Exactly solvable pieces for the spin-1/2 Heisenberg model on the bilayer honeycomb lattice, J = (1/4, 1)

Spins 1/2 sit on the infinite bilayer honeycomb lattice. Its 2D cell has four sites (A1 to A4), and A2(−1,0) is A2 shifted by (−1,0) cells. Each cell's eight bonds form two symmetry classes:
class 1, J₁ = 1/4: A1–A2, A1–A2(−1,0), A1–A2(0,−1), A3–A4, A3–A4(1,0), A3–A4(0,1) (in a layer, making separate nets)
class 2, J₂ = 1: A1–A4, A2–A3 (rungs, making dimers)
H = Σ J Sᵢ·Sⱼ counts each bond once, with ħ = 1. Bound the ground-state energy per site, e.

Decimal bounds are rounded outwards (lower ones down, upper ones up). Gaps and percentages come from the printed numbers.

Let cₖ be the mean of ⟨S·S⟩ over class k. The classes have 3/2 and 1/2 bonds per site, so e = (3/8)c₁ + (1/2)c₂. An operator inequality on a small piece, averaged over its symmetry copies, constrains c₁ and c₂ in any state. Minimizing e under such constraints gives a lower bound. A piece's sites are numbered as listed, and a sum of spins shares its letter with its quantum number.

Single bonds allow −3/4 ≤ c₁, c₂ ≤ 1/4, so e ≥ −21/32, with the optimum c = (−3/4, −3/4).

Stars.
(a) On the two-arm star {A1, A2, A4}, K = S₂+S₃ and T = S₁+K give S₁·K = (1/2)T(T+1) − (1/2)K(K+1) − 3/8, with minimum −1 at (K, T) = (1, 1/2) (next 0 at (0, 1/2), then 1/2 at (1, 3/2)). Its bonds 1–2 (class 1) and 1–3 (class 2) give c₁ + c₂ ≥ −1, which the last optimum's −3/2 violates.
By c₂ ≥ −3/4 and (a), e = (1/8)c₂ + (3/8)(c₁ + c₂) ≥ −3/32 − 3/8 = −15/32, now at c = (−1/4, −3/4).

Complete multipartite pieces.
(b) On the square {A1, A3, A2, A4} (opposite corners first), K = S₁+S₂, L = S₃+S₄ and T = K+L give K·L = (1/2)T(T+1) − (1/2)L(L+1) − (1/2)K(K+1), with minimum −2 at (K, L, T) = (1, 1, 0) (next −1 at (1, 1, 1)). Its bonds 1–3, 2–4 (class 1) and 1–4, 2–3 (class 2) give 2c₁ + 2c₂ ≥ −2, which the last optimum's −2 just meets.
They gain nothing, as c = (−1/4, −3/4) still satisfies the one inequality kept for these pieces.

Trial states give upper bounds.
Put A2 and A4 down and A1 and A3 up in every cell. Then 6 of 6 and 2 of 2 bonds are antiparallel, so c = (−1/4, −1/4) and e ≤ −7/32 = −0.21875.
Or isolate the bonds {A1, A4} and {A2, A3}, repeated in every cell. Rotation-averaged ground states make all other bonds vanish. So e ≤ (−2 × 3/4)/4 = −3/8 = −0.375.

Each row keeps the pieces above it, except in the last column. Gaps run from the exact fractions above to the −3/8 of the product of pieces, relative to its magnitude.
pieces added | inequalities kept for these pieces (the strongest for each left side) | e ≥ | gap | e ≥ from these and single bonds
single bonds | 4 | −0.6563 | 75% | −0.6563
stars | 4 | −0.4688 | 25% | −0.4688
complete multipartite pieces | 1 | −0.4688 | 25% | −0.4688
The last column also rests on:
  for complete multipartite pieces, e = (1/8)c₂ + (3/16)(2c₁ + 2c₂) ≥ −3/32 − 3/8 = −15/32
Of the inequalities kept in all rows together, three aren't printed above, as no bound in the table needs them.

So −0.4688 ≤ e ≤ −0.3750. The product of pieces, with c = (0, −3/4), leaves slack 0 in c₂ ≥ −3/4 and 1/4 in (a). Multiplied by 1/8 and 3/8, that is 0% and 100% of the gap of 3/32. With e ≤ −3/8, the inequalities above force c₁ ≤ 0.000; c₂ ≤ −0.187.

Varying J₁ alone also uses:
  3c₁ ≥ −5/4, from equal weights on the three-arm star {A1, A2, A2(−1,0), A2(0,−1)}
  3c₁ + c₂ ≥ −3/2, from equal weights on the four-arm star {A1, A2, A4, A2(−1,0), A2(0,−1)}
The bound is then a broken line:
J₁ | optimal c | e ≥
0 to 1 | (−1/4, −3/4) | −3/8 − (3/8)J₁
1 to 2 | (−5/12, −1/4) | −1/8 − (5/8)J₁